The best order of 8 unequal ions in a linear harmonic trap

8 classical particles move on the x axis: 4 of kind A (charge q = 1, trap energy 0.5x²), 3 of kind B (charge q = 3, trap energy 1.5x²) and 1 of kind C (charge q = 6, trap energy 3x²). A pair at distance r adds qq′/r. Find the order in the ground state, and enclose its energy E₀.

Bounds, including the cost of other orders, are rounded outwards (lower ones down, upper ones up), and the closest rival's energy down and its slack up. Percentages come from the printed bounds.

Clusters first. Write each trap energy as kx²/2. The k total 19, so Lagrange's identity bounds the trap energy below by Σ_pairs kk′r²/38, and each pair can be minimized alone.
pair | number | energy | best r | minimum
AA | 6 | (1/38)r² + 1/r | 2.668 | 0.5621
AB | 12 | (3/38)r² + 3/r | 2.668 | 1.6864
AC | 4 | (3/19)r² + 6/r | 2.668 | 3.3728
BB | 3 | (9/38)r² + 9/r | 2.668 | 5.0592
BC | 3 | (9/19)r² + 18/r | 2.668 | 10.1184
So E₀ ≥ 82.63. The sum of a triple's three such pair energies has the minimum (certified as below) AAA 1.882 (×4), ABA 4.218 (×18), ACA 7.629 (×6), ABB 9.133 (×12), ACB 16.032 (×12), BBB 16.934 (×1), BCB 27.580 (×3). Each pair lies in 6 triples, and dividing the total by 6 gives E₀ ≥ 88.48. The 70 clusters of 4, divided by 15, give 93.95. The 56 clusters of 5, divided by 20, give 98.31.

In a fixed order each pair energy is convex in x′ − x, so it lies above its tangent at trial positions, a constant force qq′/r². The particles then decouple. With G the net force on one from the others, minimizing kx²/2 − Gx gives E ≥ E_trial − Σ (kx − G)²/(2k) for that whole order. Take AABBCBAA at −3.71, −2.97, −2.03, −0.9, 0.5, 1.97, 2.92, 3.67. For each later particle, a row gives the distance, the pair energy and the force on that particle.
A₁ | 0.74, 1.351, 1.826 | 1.68, 1.786, 1.063 | 2.81, 1.068, 0.38 | 4.21, 1.425, 0.339 | 5.68, 0.528, 0.093 | 6.63, 0.151, 0.023 | 7.38, 0.136, 0.018
A₂ | 0.94, 3.191, 3.395 | 2.07, 1.449, 0.7 | 3.47, 1.729, 0.498 | 4.94, 0.607, 0.123 | 5.89, 0.17, 0.029 | 6.64, 0.151, 0.023
B₃ | 1.13, 7.965, 7.048 | 2.53, 7.115, 2.812 | 4, 2.25, 0.563 | 4.95, 0.606, 0.122 | 5.7, 0.526, 0.092
B₄ | 1.4, 12.857, 9.184 | 2.87, 3.136, 1.093 | 3.82, 0.785, 0.206 | 4.57, 0.656, 0.144
C₅ | 1.47, 12.245, 8.33 | 2.42, 2.479, 1.025 | 3.17, 1.893, 0.597
B₆ | 0.95, 3.158, 3.324 | 1.7, 1.765, 1.038
A₇ | 0.75, 1.333, 1.778
particle | G | kx | slack
A₁ | −3.742 | −3.71 | 0.00051
A₂ | −2.942 | −2.97 | 0.00039
B₃ | −6.179 | −6.09 | 0.0013
B₄ | −2.499 | −2.7 | 0.0067
C₅ | 2.881 | 3 | 0.0012
B₆ | 5.84 | 5.91 | 0.00082
A₇ | 2.951 | 2.92 | 0.00048
A₈ | 3.69 | 3.67 | 0.00020
The rows' pair energies sum to 6.445 + 7.297 + 18.462 + 17.434 + 16.617 + 4.923 + 1.333, and the trap adds 36.258. The minimum for AABBCBAA is therefore in [108.757, 108.770].

trial for AABBCBAA | lower | upper | gap/E₀
equal spacing 1.1 from −3.95, matched to the equilibrium | 82 | 113 | 29%
equilibrium rounded to 0.1 | 107.91 | 108.83 | 0.85%
equilibrium rounded to 0.01 | 108.757 | 108.770 | 0.012%
equilibrium rounded to 0.001 | 108.768056 | 108.768131 | 6.9×10⁻⁵%
Measured from the final upper bound, the cluster bounds leave 24%, 19%, 14% and 9.6%.

The closest rival, AAABCBBA, taken at −3.77, −3.04, −2.42, −1.56, −0.14, 1.27, 2.46, 3.58, has the unbalanced forces 0.061, −0.051, −0.014, −0.001, −0.06, −0.05, 0.106, −0.01, so it can't go below its energy less its slack, 108.940 − 0.006 = 108.934. Certifying all 140 orders (up to reflection) at their equilibria, in interval arithmetic, took 0.3 s. The table has the lowest 14 and the highest two.
rank | order | spacings | E, at least
1 | AABBCBAA | 0.74, 0.94, 1.14, 1.39, 1.47, 0.95, 0.75 | 108.768124
2 | AAABCBBA | 0.72, 0.62, 0.86, 1.42, 1.41, 1.20, 1.12 | 108.939
3 | AABACBBA | 0.74, 0.94, 0.84, 1.07, 1.41, 1.19, 1.12 | 109.037
4 | AABBCABA | 0.74, 0.94, 1.13, 1.39, 1.11, 0.88, 1.11 | 109.042
5 | AABCBABA | 0.75, 0.95, 1.47, 1.38, 0.81, 0.85, 1.10 | 109.150
6 | AABCABBA | 0.75, 0.95, 1.46, 1.04, 0.80, 1.17, 1.11 | 109.195
7 | AAABBCBA | 0.72, 0.61, 0.85, 1.09, 1.38, 1.54, 1.14 | 109.241
8 | AAACBBBA | 0.74, 0.65, 1.17, 1.38, 1.09, 1.17, 1.11 | 109.290
9 | AABBACBA | 0.74, 0.93, 1.11, 0.78, 1.04, 1.53, 1.13 | 109.423
10 | ABABCABA | 1.10, 0.84, 0.81, 1.38, 1.10, 0.88, 1.11 | 109.425
11 | AABABCBA | 0.74, 0.92, 0.80, 0.78, 1.37, 1.54, 1.13 | 109.450
12 | ABACABBA | 1.11, 0.88, 1.10, 1.04, 0.80, 1.17, 1.11 | 109.474
13 | AABBBCAA | 0.74, 0.93, 1.12, 1.07, 1.40, 1.29, 0.78 | 109.481
14 | ABAACBBA | 1.10, 0.83, 0.54, 1.04, 1.40, 1.19, 1.12 | 109.494
139 | BBBAAAAC | 1.24, 1.06, 0.70, 0.46, 0.46, 0.49, 1.03 | 114.30
140 | BBAAAABC | 1.21, 0.73, 0.46, 0.45, 0.46, 0.71, 1.41 | 114.60
The first equilibrium's energy is at most 108.768125. So 108.768124 ≤ E₀ ≤ 108.768125, and the ground state is AABBCBAA. Any inequivalent order costs at least 0.17 more, about 0.16% of E₀.